Onsager's bound for 28 line charges in an anisotropic harmonic trap

28 classical line charges (or point vortices) move in a plane: 12 of kind A (charge q = 1), 8 of kind B (charge q = 3) and 8 of kind C (charge q = 13). A pair at distance r has the energy −qq′ ln r, and the trap gives each particle q(x² + 2y²)/2. Enclose the lowest energy E₀.

Bounds are rounded outwards (lower ones down, upper ones up). Gaps come from the printed bounds, and shares of the gap are rounded so that they add up.

Onsager's idea is to smear each charge over a disc of radius a. By Newton's theorem that can only lower the repulsions, and it adds the self-energy q²(1/8 − ½ ln a). The result is a charged fluid, whose energy is convex in its density, so it can't lie below the fluid's equilibrium.

The fluid. A uniform ellipse with charge Q = 140 and semi-axes X, Y has the inner field 2Q(x/X, y/Y)/(X + Y). To cancel the trap it needs X(X + Y) = 280 and Y(X + Y) = 140. So (X + Y)² = 420, X = 13.6626 and Y = 6.8313. Its energy is Q²[3/8 − ½ ln((X + Y)/2)] = 19600[3/8 − ¼ ln(105)] = −15454.41.

Smearing also raises a particle's trap energy by (3/8)qa². The two costs are least at a² = (2/3)q, when the disc has the fluid's density, and then total q²(3/8 − ½ ln a). The table uses the unrounded a.
kind | a | cost each | cost in all
A | 0.8165 | 0.47637 | 5.72
B | 1.4142 | 1.81542 | 14.52
C | 2.9439 | −27.86321 | −222.91
Subtracting (−202.67) gives E₀ ≥ −15251.74.

The best of 300 numerical descents gives −15251.74 ≤ E₀ ≤ −15249.56. Smearing adds 239.3 to each of its second moments Σqx², which the table compares with the fluid's.
axis | fluid's edge | farthest particle | fluid's moment | crystal's | smeared crystal's
x | 13.66 | 12.92 | 6533 | 6283 | 6522
y | 6.83 | 6.14 | 1633 | 1400 | 1639

Overlapping discs account for 8.7% of the gap (uncertified, from unrounded values): 1 AA pair within 1.63, the closest at 1.38 (0.1%); 6 AB pairs within 2.23, the closest at 1.87 (0.4%); 19 AC pairs within 3.76, the closest at 3.43 (0.7%); 3 BB pairs within 2.83, the closest at 2.46 (0.7%); 10 BC pairs within 4.36, the closest at 3.79 (3.7%) and 12 CC pairs within 5.89, the closest at 5.48 (3.1%). The rest is the smeared crystal's energy above the fluid's. Relative to Σq² = 1436, the gap is 0.15%. Other shapes, each at its best size, do no better:
smearing | lower bound | gap
hollow rings | −15321.1 | 5.0%
Gaussian clouds | −15279.5 | 2.1%
discs of one radius, 2.615 | −15302.8 | 3.7%